Using the spin of an open shell in a 2-RDM bound: 7 electrons in 6 orbitals of the methyleneamidogen radical with its C–H4 bond stretched to 1.90 Å

The methyleneamidogen radical (CH₂N, SMILES C=[N]), with its C–H4 bond stretched from 1.10 to 1.90 Å. Bond lengths in Å: C–N 1.21; C–H3 1.10. We keep 7 electrons in 6 localized ROHF/cc-pVDZ orbitals of the doublet, and freeze the other 8. Filled in the mean field: 1 = σ(C–H3), 2 = π(C–N), 3 = sp(N). Half filled: 4 = s(H4). Empty: 5 = σ*(C–H3), 6 = π*(C–N).

H = Σ h_pq E_pq + ½ Σ (pq|rs)(E_pq E_rs − δ_qr E_ps), where E_pq = a_p†a_q + b_p†b_q, and a and b annihilate up and down electrons. Our bounds are for this finite model, defined by these rounded integrals, with h_pq = h_qp, (pq|rs) = (qp|rs) = (rs|pq) and all others zero. Repulsion integrals under 12 were replaced by their mean field. All energies are in millihartree.
h11 = −2973, h22 = −2832, h33 = −2974, h44 = −1939, h55 = −2045, h66 = −2565, h12 = 41, h13 = 29, h14 = 31, h15 = −274, h16 = 37, h23 = 16, h24 = 149, h25 = 44, h26 = 2, h34 = −1, h35 = −26, h45 = −28, h46 = −243, h56 = −73
(11|11) = 678, (11|22) = 397, (11|33) = 249, (11|44) = 257, (11|55) = 627, (11|66) = 399, (22|22) = 482, (22|33) = 418, (22|44) = 295, (22|55) = 379, (22|66) = 497, (33|33) = 776, (33|44) = 218, (33|55) = 246, (33|66) = 502, (44|44) = 548, (44|55) = 238, (44|66) = 298, (55|55) = 643, (55|66) = 379, (66|66) = 546
(12|12) = 33, (15|15) = 145, (16|16) = 29, (23|23) = 29, (24|24) = 47, (25|25) = 21, (26|26) = 143, (36|36) = 60, (46|46) = 52, (56|56) = 17
(11|12) = −23, (11|14) = −47, (11|15) = 37, (11|16) = −30, (11|25) = 27, (11|26) = 110, (11|45) = 14, (11|56) = −16, (22|15) = 72, (22|24) = −48, (22|25) = −23, (22|26) = 22, (22|46) = 43, (22|56) = −17, (33|12) = −13, (33|15) = 32, (33|24) = −96, (33|25) = −23, (33|26) = −147, (33|35) = 26, (33|46) = 107, (33|56) = −13, (44|12) = 30, (44|14) = 29, (44|15) = 29, (44|16) = 13, (44|24) = 75, (44|26) = 15, (44|45) = −24, (44|46) = −82, (55|12) = −31, (55|14) = −45, (55|15) = −13, (55|16) = −30, (55|24) = −13, (55|25) = 28, (55|26) = 98, (55|45) = 22, (55|56) = −17, (66|15) = 83, (66|16) = 12, (66|24) = −61, (66|25) = −23, (66|46) = 58, (66|56) = −19
(12|15) = 28, (12|16) = 28, (12|24) = 12, (12|26) = 20, (12|56) = 13, (15|16) = 12, (15|25) = −20, (15|26) = 39, (15|45) = −18, (15|56) = −13, (16|56) = 15, (23|34) = −16, (23|36) = −40, (24|26) = 35, (24|46) = −44, (25|56) = 14, (26|46) = −43, (34|36) = 22

How cheaply can we narrow the window on the energy E of the lowest doublet, and how much comes from its spin alone? The variational 2-RDM (two-electron reduced density matrix) lower bound, or bootstrap, is a semidefinite program. Its unknowns are the one- and two-body moments (expectation values), and it minimizes ⟨H⟩ under conditions that the true state meets. The moments that it finds, the minimizer, need not be those of any state. They can be taken real, and averaged over spin rotations. For an open shell, averaging over rotations makes the program smaller but the bound weaker. We start with the sum rules ⟨N⟩ = 7, ⟨E_pq N⟩ = 7⟨E_pq⟩ and ⟨S²⟩ = ¾, and with ⟨O†O⟩ ≥ 0 for every O that removes two electrons (the P condition), adds two (Q) or moves one (G). Our plan from the start is to take the state with Sz = S in place of the average over rotations. In the first step we compare that with some cheap conditions, and then we set a target for the gap. At each later step we try further conditions, going on to larger ones, up to a limit, if none gains much. We shortlist them by their results, and from that list keep the cheapest that meets the target, or else the cheapest that gains at least three quarters as much as the best.

For orbital 1, say, α1 = a1†a1, β1 = b1†b1, α1′ = 1 − α1, n1 = E11, m1 = 2 − n1, q1 = n1 − 1, S1 is its spin, and z1, s1 and d1 project on zero, single and double occupation. A configuration lists the number of electrons in each orbital. The upper bound comes from a trial state, here the lowest doublet eigenvector, at −11997.430. Its main configurations, with their weights rounded down, are 222100 89.6%, 212101 4.0%, 202102 2.7%, 022120 0.65%, 212200 0.53%, 222001 0.52%. Numbers are computed in floating point unless they are called proved. Proved bounds are rounded outwards. Unproved energies and gains can be off by 1 in their last digit, as we round them so that they add up. Working uses the printed numbers, an expectation value given without working uses the unrounded moments, and a 0 may be a small number rounded.

Step 1. P, Q and G give −12003.543, which leaves a gap of 6.113. We show a few of the moments, rounded, in units of 10⁻⁴. We mostly pick ones that differ a lot from the trial state's, or that a test below depends on.
moment | meaning | trial state | minimizer
d6 | π*(C–N) doubly occupied | 333 | 439
m2n6 | holes in π(C–N) times electrons in π*(C–N) | 1712 | 1926
m3n6 | holes in sp(N) times electrons in π*(C–N) | 77 | 111
S1·S2 | spin correlation of σ(C–H3) and π(C–N) | −7 | 11
S1·S4 | spin correlation of σ(C–H3) and s(H4) | −9 | 15
S4·S5 | spin correlation of s(H4) and σ*(C–H3) | −15 | 21
E62² | a pair from π(C–N) to π*(C–N) | −3193 | −3551
Against the trial state, the minimizer changes the terms of H that move no electrons by +10.82. Among the others, it saves most on moving a pair from π(C–N) to π*(C–N) (−5.12), then a pair from σ(C–H3) to σ*(C–H3) (−2.11), then an electron from s(H4) to π*(C–N) (−1.84).

In this step we search separately for inequalities that involve the total spin, and reserve up to two numbered tests for them, even if other kinds of test promise more. To find the other numbered tests, we scan thousands of simple inequalities and equations at the minimizer, and pick a few that it breaks, favouring short ones with a large estimated gain.

(1) While σ(C–H3) holds one electron, the other orbitals have spin 0 or 1, to make ½ in all. Then S1·S = ½(S² + S1² − (S − S1)²) is ¾ or −¼. So S1·S ≤ ¾ s1.
⟨S1·S⟩ = ⟨¾ s1 + S1·S2 + S1·S3 + S1·S4 + S1·S5 + S1·S6⟩ = ¾(41) + 11 + 0 + 15 + (−13) + 15 ≈ 59
⟨¾ s1 − S1·S⟩ = ¾(41) − 59 = −28.25, which is impossible. The trial state gives 26. Mixing in 28.25/54.25 ≈ 52% of the trial state would repair it, so alone it can close at most that much of the gap.

(2) Let T = S1 + S5, the spin of σ(C–H3) and σ*(C–H3), and R = S − T. They must couple to spin ½, so T·S = ½(S² + T² − R²) is 0 if T² = 0, and otherwise has these ranges: T² = ¾, −¼ to ¾; T² = 2, −½ to 1. So T² − T·S ≥ 0.
⟨T·R⟩ = ⟨S1·S2 + S1·S3 + S1·S4 + S1·S6 + S2·S5 + S3·S5 + S4·S5 + S5·S6⟩ = 11 + 0 + 15 + 15 + 21 + 1 + 21 + (−27) = 57
With T·S = T² + T·R, ⟨T² − T·S⟩ = ⟨−T·R⟩ = −57, which is impossible. The trial state gives 43. So alone it can close at most 57/100 ≈ 57% of the gap.

(3) An odd number of electrons in π(C–N), sp(N), s(H4) and π*(C–N) leaves a net spin. With Y = m2 + m3 − q4 − n6 and T = S2 − S3 + S4 + S6, Y + 2Tz is odd, so its square is at least 1, and averaging over rotations gives 3Y² + 4T² ≥ 3.
⟨Y²⟩ = ⟨1 + m2 + m3 + n6 + 2 z2 + 2 z3 − s4 + 2 d6 + 2 m2m3 − 2 m2q4 − 2 m2n6 − 2 m3q4 − 2 m3n6 + 2 q4n6⟩ = 10000 + 1264 + 63 + 1258 + 2(398) + 2(29) − 9758 + 2(439) + 2(23) − 2(108) − 2(1926) − 2(33) − 2(111) + 2(−76) = 97
⟨T²⟩ = ⟨¾ s2 + ¾ s3 + ¾ s4 + ¾ s6 − 2 S2·S3 + 2 S2·S4 + 2 S2·S6 − 2 S3·S4 − 2 S3·S6 + 2 S4·S6⟩ = ¾(467) + ¾(6) + ¾(9758) + ¾(380) − 2(3) + 2(−212) + 2(77) − 2(5) − 2(1) + 2(−199) ≈ 7272
⟨3Y² + 4T² − 3⟩ = 3(97) + 4(7272) − 30000 = −621, which is impossible. The trial state gives 382.

Erdahl's T1 condition is ⟨O†O + OO†⟩ ≥ 0 for any sum O of products of three annihilators. The three-body terms cancel. T2 is like T1, but for products of a creator followed by two annihilators. Braces limit O to some orbitals. Doublet or quartet limits O to that spin. We can ask that a few orbitals have a positive reduced density matrix, with only the electron numbers and spins that the other orbitals can complete. Its higher moments are new unknowns, shared with any other condition on those orbitals.
A condition's cost is its number of Lagrange multipliers: one for an equation or inequality, and r(r + 1)/2 for each spin block with r rows, which makes 2034 for P, Q and G. Its least eigenvalue is that of its matrix at the current minimizer, in the moments' units, with a row for each distinct product of operators. Its gain is the rise in the bound when we add it and solve again. A density matrix has a row for each allowed state. Higher moments are chosen to make the least eigenvalue as large as possible, even where kept conditions share them.
Instead of averaging over rotations, we can take the member |ψ⟩ of the multiplet with Sz = S. Its up and down moments are then separate unknowns, the sum rules say that N↑ − 4, N↓ − 3 and S₊ = Σ a_p†b_p annihilate it, and each block has one change in Sz instead of one spin.
To search for good orbitals for a type of condition, we estimate the gains of many choices, solve with up to three of the most promising, and list the best. Other candidates may just take the orbitals of a numbered test. In all we solve with 16 conditions, and list 10.
condition | cost | least eigenvalue | gain
(2) alone | 1 | – | 0.112
(1) alone | 1 | – | 0.032
(1) for every choice of orbitals | 6 | – | 0.081
(2) for every choice of orbitals | 15 | – | 0.112
density matrix of {2,4,6} | 104 | −7.8 | 1.502
quartet T1 | 210 | −24 | 0.394
T2 on {2,4,6} | 423 | −105 | 1.068
density matrix of {2,3,4,6} | 846 | −2.4 | 1.799
T1 on {1,2,4,5,6} | 875 | −79 | 3.659
P, Q and G for Sz = S | 5772 | – | 3.735
Taking Sz = S gains most in this table, but we put a low cap on the others' cost. Adding all of T1 instead would gain 4.295 at a cost of 2695. As planned, we take Sz = S from now on, and the gap falls to 2.378. We set a target of 0.3.

Step 2.
moment | meaning | trial state | minimizer
m1n5 | holes in σ(C–H3) times electrons in σ*(C–H3) | 328 | 383
m1n6 | holes in σ(C–H3) times electrons in π*(C–N) | 65 | 158
α4 − β4 | spin density of s(H4) | 9228 | 9165
α6 − β6 | spin density of π*(C–N) | 379 | 406
E51E62 | electrons from σ(C–H3) to σ*(C–H3) and from π(C–N) to π*(C–N) | −741 | −896

The negative eigenvalues of the whole T1 matrix, over spin orbitals, add up to −598 in those units, with most weight on products of the orbitals 156 (12%), 125 (10%), 145 (8%) and 236 (7%). Those of T2 add up to −2709, led by 6†15 (5%), 2†15 (4%), 6†26 (4%) and 1†16 (3%).

(4) X = β4 + β5 − β1′ takes integer values, so X(X − 1) ≥ 0.
⟨½X(X − 1)⟩ = ⟨β1′ − β1′β4 − β1′β5 + β4β5⟩ = 111 − 40 − 100 + 22 = −7, which is impossible. The trial state gives 5. So alone it can close at most 7/12 ≈ 58% of the gap.

(5) In a doublet, the spins of π(C–N) and π*(C–N) are correlated equally along every axis, since 3 S2z S6z − S2·S6 has spin 2, which can't couple ½ to ½.
⟨3 S2z S6z − S2·S6⟩ = ⟨−½ α2′α6 + ½ β2′α6 + ½ α2′β6 + a2†b6†b2a6 − ½ β2′β6⟩ = −½(412) + ½(642) + ½(295) + (−66) − ½(409) = −8, which is impossible.

T2′ extends T2 by letting each of its two squares add its own single annihilators, on any of the same orbitals, to O. Three sets in braces give the orbitals for each of O's three factors. Spin-resolved P, Q and G count only the part of O|ψ⟩ whose spin equals its Sz = M ≥ 0. With O′ = [S₊, O] and O″ = [S₊, O′], its squared norm is ⟨O†O⟩ − ⟨O′†O′⟩/(2M + 2) + ⟨O″†O″⟩/(2(2M + 2)(2M + 3)). The quadrupole sum rules say that all two-body operators of spin 2 have zero expectation in a doublet.
We solve with 14 conditions, and list 10.
condition | cost | least eigenvalue | gain
(4) alone | 1 | – | 0.033
quadrupole sum rules | 120 | – | 0.318
T2′ on {5,6} | 216 | −6.9 | 0.008
density matrix of {1,5,6} | 218 | – | 0.564
T2 on {1,4,6}†{1}{5,6} | 384 | −11 | 0.129
density matrices of {1,2,5}, {1,4,5} and {1,5,6} | 654 | – | 0.871
spin-resolved P | 786 | −11 | 0.064
spin-resolved Q | 786 | −5.2 | 0.034
T1 on {1,5,6}{1,5,6}{2,4,5,6} | 1178 | −27 | 0.988
spin-resolved G | 3294 | −38 | 0.339
We keep the density matrices of {1,2,5}, {1,4,5} and {1,5,6}, and the gap falls to 1.507.

Step 3.
moment | meaning | trial state | minimizer
m1n6 | holes in σ(C–H3) times electrons in π*(C–N) | 65 | 118
n5n6 | electrons in σ*(C–H3) times electrons in π*(C–N) | 60 | 114
α4 − β4 | spin density of s(H4) | 9228 | 9176
α6 − β6 | spin density of π*(C–N) | 379 | 401
E51E62 | electrons from σ(C–H3) to σ*(C–H3) and from π(C–N) to π*(C–N) | −741 | −861

The negative eigenvalues of T1 add up to −368, led by 156 (11%), 125 (10%), 236 (7%) and 145 (7%). Those of T2 add up to −1611, led by 6†15 (4%), 6†26 (3%), 2†15 (3%) and 4†26 (3%).

(6) In a doublet, the spins of s(H4) and π*(C–N) are correlated equally along every axis, since S4·S6 − 3 S4z S6z has spin 2, which can't couple ½ to ½.
⟨S4·S6 − 3 S4z S6z⟩ = ⟨−½ α4α6 + ½ β4α6 + ½ α4β6 − a4†b6†b4a6 − ½ β4β6⟩ = −½(441) + ½(328) + ½(385) − 133 − ½(13) = −3.5, which is impossible.

We solve with 15 conditions, and list 11.
condition | cost | least eigenvalue | gain
quadrupole sum rules | 120 | – | 0.177
T2′ on {1,3} | 216 | −1.3 | 0.001
density matrix of {1,2,6} | 218 | – | 0.067
density matrices of all pairs | 390 | – | 0.003
spin-resolved Q | 786 | −5.6 | 0.026
spin-resolved P | 786 | −10 | 0.039
density matrices of {1,2,3}, {1,2,6}, {2,3,5} and {2,4,6} | 872 | – | 0.149
T1 on {1,5,6}{1,5,6}{2,4,5,6} | 1178 | −18 | 0.380
T2 on {1,2,5}†{1,6}{1,2,6} | 1212 | −13 | 0.033
T1 on {1,5}{1,2,6}{4,5,6} | 1350 | −18 | 0.438
spin-resolved G | 3294 | −23 | 0.165
We keep T1 on {1,5,6}{1,5,6}{2,4,5,6}, and the gap falls to 1.127.

Step 4. The unit is now 10⁻⁵.
moment | meaning | trial state | minimizer
m3n5 | holes in sp(N) times electrons in σ*(C–H3) | 19 | 320
n5n6 | electrons in σ*(C–H3) times electrons in π*(C–N) | 601 | 1021
α4 − β4 | spin density of s(H4) | 92277 | 91907
α6 − β6 | spin density of π*(C–N) | 3792 | 3926
E51E62 | electrons from σ(C–H3) to σ*(C–H3) and from π(C–N) to π*(C–N) | −7414 | −8370
Against the trial state, the minimizer changes the terms of H that move no electrons by +3.27. Among the others, it saves most on moving two electrons from σ(C–H3) and π(C–N) to σ*(C–H3) and π*(C–N) (−0.75), then an electron from π(C–N) to π*(C–N) (−0.63), then an electron from σ*(C–H3) to π*(C–N) (−0.51).

The negative eigenvalues of T1 add up to −2241, led by 145 (7%), 246 (7%), 236 (7%) and 266 (6%). Those of T2 add up to −10799, led by 6†15 (4%), 6†26 (3%), 4†26 (3%) and 6†46 (3%).

(7) In a doublet, the spins of sp(N) and s(H4) are correlated equally along every axis, since 3 S3z S4z − S3·S4 has spin 2, which can't couple ½ to ½.
⟨3 S3z S4z − S3·S4⟩ = ⟨−½ α3′α4 + ½ β3′α4 + ½ α3′β4 + a3†b4†b3a4 − ½ β3′β4⟩ = −½(243) + ½(253) + ½(51) + 11 − ½(145) = −31, which is impossible.

We solve with 22 conditions, and list 12. From a long list like this one we also drop some at random, but never the best of all.
condition | cost | least eigenvalue | gain
quadrupole sum rules | 120 | – | 0.122
T2′ on {3,4} | 216 | −5.1 | 0.001
density matrix of {2,4,6} | 218 | – | 0.038
spin-resolved Q | 786 | −34 | 0.026
spin-resolved P | 786 | −56 | 0.020
T1 on {1,4}{2,4,6}{4,5,6} | 1212 | −72 | 0.153
T2 on {2,6}†{4,6}{2,4,5,6} | 1300 | −46 | 0.020
T1 on {1,5}{1,2,6}{4,5,6} | 1350 | −63 | 0.076
T2′ on {2,4,6} | 1896 | −32 | 0.016
T1 on {1,2,4}{4,5,6}{1,2,5,6} | 2272 | −96 | 0.349
T1 on {1,2,4,5,6} | 2660 | −103 | 0.422
spin-resolved G | 3294 | −199 | 0.134
The last addition has cut the gain of T1 on {1,5}{1,2,6}{4,5,6} from 0.438 to 0.076. We keep T1 on {1,2,4}{4,5,6}{1,2,5,6}, and the gap falls to 0.778.

Step 5.
moment | meaning | trial state | minimizer
m1m3 | holes in σ(C–H3) times holes in sp(N) | 11 | 225
m3n5 | holes in sp(N) times electrons in σ*(C–H3) | 19 | 298
α4 − β4 | spin density of s(H4) | 92277 | 91977
α6 − β6 | spin density of π*(C–N) | 3792 | 3892
E62 | an electron from π(C–N) to π*(C–N) | −523 | −510

The negative eigenvalues of T1 add up to −1115, led by 266 (10%), 156 (8%), 236 (7%) and 246 (6%). Those of T2 add up to −6923, led by 6†15 (3%), 6†26 (3%), 1†15 (3%) and 2†15 (3%).

(8) In a doublet, the spins of π(C–N) and sp(N) are correlated equally along every axis, since S2·S3 − 3 S2z S3z has spin 2, which can't couple ½ to ½.
⟨S2·S3 − 3 S2z S3z⟩ = ⟨−½ α2′α3′ + ½ β2′α3′ + ½ α2′β3′ − a2†b3†b2a3 − ½ β2′β3′⟩ = −½(18) + ½(18) + ½(29) − 7 − ½(46) = −15.5, which is impossible.

We solve with 15 conditions, and list 11.
condition | cost | least eigenvalue | gain
quadrupole sum rules | 120 | – | 0.085
spin-resolved Q | 786 | −30 | 0.018
spin-resolved P | 786 | −22 | 0.007
density matrices of {1,2,3}, {1,3,4}, {1,3,5} and {2,3,4} | 872 | – | 0.033
T2 on {3}†{2,4,5}{1,2,3,6} | 1322 | −54 | 0.015
T2′ on {1,3,5} | 1896 | −35 | 0.004
T2 on {3}†{1,4,5,6}{2,3,5,6} | 1904 | −65 | 0.025
T1 on {1,2,4,5,6} | 2660 | −24 | 0.073
T1 on {1,2,3,5,6} | 2660 | −49 | 0.072
spin-resolved G | 3294 | −105 | 0.093
all of T1 | 8610 | −82 | 0.325
We keep all of T1, and the gap falls to 0.453.

Step 6.
moment | meaning | trial state | minimizer
z3 | sp(N) empty | 202 | 220
m3n5 | holes in sp(N) times electrons in σ*(C–H3) | 19 | 223
α2 − β2 | spin density of π(C–N) | 3696 | 3766
α4 − β4 | spin density of s(H4) | 92277 | 92108
E51E62 | electrons from σ(C–H3) to σ*(C–H3) and from π(C–N) to π*(C–N) | −7414 | −7893

The negative eigenvalues of T2 add up to −2175, led by 3†35 (4%), 3†13 (4%), 1†15 (4%) and 5†15 (4%).

(9) This tests the amplitude for moving an electron from π(C–N) to sp(N) with the T2 operators u = b3†b1a3 and v = b2†b1a3, writing (u,v) for ⟨u†v + vu†⟩.
(u,u) = ⟨β1α3β3′ + β1′α3′β3⟩ = ⟨β3′ + β1′α3′ − β1′β3′ − α3′β3′⟩ = 271 + 29 − 75 − 220 = 5
(v,v) = ⟨β1β2′α3 + β1′β2α3′⟩ = ⟨β2′ − β1′β2′ + β1′α3′ − β2′α3′⟩ = 7959 − 107 + 29 − 14 = 7867
(u,v) = ⟨−b3†b2 + b3†b2β1′ + b3†b2α3′⟩ = −(−528) + (−1) + (−25) = 502
For O = 16u − v, (O,O) = 256(5) + 7867 − 32(502) = −6917, which is impossible. The trial state gives 2015. So alone it can close at most 6917/8932 ≈ 77% of the gap.

We solve with 17 conditions, and list 12.
condition | cost | least eigenvalue | gain
(9) alone | 1 | – | 0.002
(9) with any coefficients | 3 | −27 | 0.002
quadrupole sum rules | 120 | – | 0.037
density matrix of {1,2,3} | 218 | – | 0.013
density matrices of all pairs | 390 | – | 0.000
spin-resolved P | 786 | −7.5 | 0.002
spin-resolved Q | 786 | −13 | 0.006
spin-resolved G | 3294 | −30 | 0.049
T2 on {1,2,3,4,6}†{3,5}{1,2,5} | 7130 | −38 | 0.006
T2′ on {1,2,5,6} | 9912 | −19 | 0.032
T2′ on {1,2,4,5,6}†{5,6}{1,2,4,5,6} | 17010 | −37 | 0.133
T2′ on {1,2,3,4,5,6}†{2,5,6}{1,2,3,5,6} | 40026 | −40 | 0.182
We keep T2′ on {1,2,3,4,5,6}†{2,5,6}{1,2,3,5,6}, and the gap falls to 0.271.

That meets the target. All three spin-resolved conditions and the quadrupole sum rules, in place of our additions, would leave 1.719. Leaving out each addition in turn would lose 0.001, 0.000, 0.000, 0.082 and 0.182. So T1 on {1,2,4}{4,5,6}{1,2,5,6}, the costliest that the target can spare, could now be dropped, which would save 2272 and leave a gap of 0.271. For comparison, P, Q and G for Sz = S would leave 0.484 with all of T1 at a cost of 8610, or 0.017 with all of T2′ at a cost of 109632.

For the conditions that we kept, the Lagrange multipliers write H as a constant plus terms with nonnegative expectation values (a sum-of-squares certificate, too long to print). Rounding them and the trial state, checking in exact arithmetic and rounding the result outwards proves −11997.702 ≤ E ≤ −11997.429.
Evaluating the certificate in the trial state shows where the remaining gap is, rounded so as to add up: 0.005 in P, 0.015 in Q, 0.075 in G, 0.004 in the density matrices of {1,2,5}, {1,4,5} and {1,5,6}, 0.061 in all of T1 and 0.111 in T2′ on {1,2,3,4,5,6}†{2,5,6}{1,2,3,5,6}. The other conditions have under 0.001 each.